Saturation field of competing exchange on the triangular kagome lattice, J = (−1, 1)

Spins 1/2 sit on the infinite triangular kagome lattice (a kagome lattice with a small triangle set into each triangle). Its 2D cell has nine sites (A1 to A3, B1 to B6), and B5(0,−1) is B5 shifted by (0,−1) cells. Each cell's 18 bonds form two symmetry classes:
class 1, J₁ = −1: A1–B1, A1–B3, A1–B5(0,−1), A1–B6(0,−1), A2–B1, A2–B2, A2–B4, A2–B5, A3–B2, A3–B3, A3–B4(−1,0), A3–B6(−1,0) (making a connected net)
class 2, J₂ = 1: B1–B2, B1–B3, B2–B3, B4–B5, B4–B6, B5–B6 (making triangles)
H = Σ J Sᵢ·Sⱼ − h Σ Sᶻᵢ counts each bond once, with ħ = 1. Bound h*, the least h at which the fully polarized state is a ground state.

Bounds are rounded outwards (lower ones down, upper ones up), and a tiny safety margin can shift even round values. Gaps come from the printed bounds.

Let p₁, p₂ average the singlet projector Π = 1/4 − S·S by class, and n average ν = 1/2 − Sᶻ. A cell's energy exceeds the polarized state's by 12p₁ − 6p₂ + 9hn. Since 0 ≤ Πᵢⱼ ≤ νᵢ + νⱼ, and the antiferromagnetic couplings sum to 0 at A1 and 2 at B1, h* ≤ 2.

Give a magnon, or one flipped spin, the amplitudes u = −3, 3, 0, 0, 8, −8, 8, 0, −8 on A1, A2, A3, B1, B2, B3, B4, B5, B6 in every cell. A bond's Π is then (Δu)²/2, and by class Σ(Δu)² is 4 × 3² + 4 × 5² + 4 × 8² = 392 and 4 × 8² + 2 × 16² = 768. So h* ≥ (−392 + 768)/(2 × 274) = 94/137 > 0.686.

A search for compact bound states of two, three or four magnons found none that beats one magnon.

Spread the coefficients of 12p₁ − 6p₂ + 9hn over a cluster to make an operator W, perhaps with added terms whose weights cancel over equivalent places. If W ≥ 0, then summing its symmetry copies shows that no state lies below the polarized one, so h* ≤ h. Here is one of 12 clusters tried with tuned weights, the best trade-off of bound and simplicity in its size range:
I, B1 with two of its four neighbours and one further site: B1, B2, B3, A3
The table has the best h at which a search by Newton's method certified each, to 0.001, with the number of free weights in brackets.
cluster | sites | equal weights | tuned weights | added pair terms | added three-site terms | gap relative to 0.686 | seconds
I | 4 | 1.346 | 0.687 (2) | 0.687 (4) | 0.687 (5) | 0.15% | 0.2

At h = 0.69, number the sites of I from 1 to 4 and share out these weights evenly:
Π, class 1, total 12: 12 over 2–4, 3–4
Π, class 2, total −6: −2.51 over 1–2, 1–3; −3.49 over 2–3
ν, A sites, total 2.07: 2.07 over 4
ν, B sites, total 4.14: 1.89 over 1; 2.25 over 2, 3
With 1 to 4 flipped spins, W's lowest levels are 0.0075, 1.3, 2.7, 6.2. Interval Cholesky factorization proves W ≥ 0.0074 outside the polarized state, where it vanishes, so h* ≤ 0.69. The table's 0.687 comes from a separate certificate at that h, with the weights tuned to seven decimals.

The best upper bound is the table's entry for I with tuned weights, whose certificate isn't printed. So 0.686 ≤ h* ≤ 0.687. The two sides are only 0.001 apart.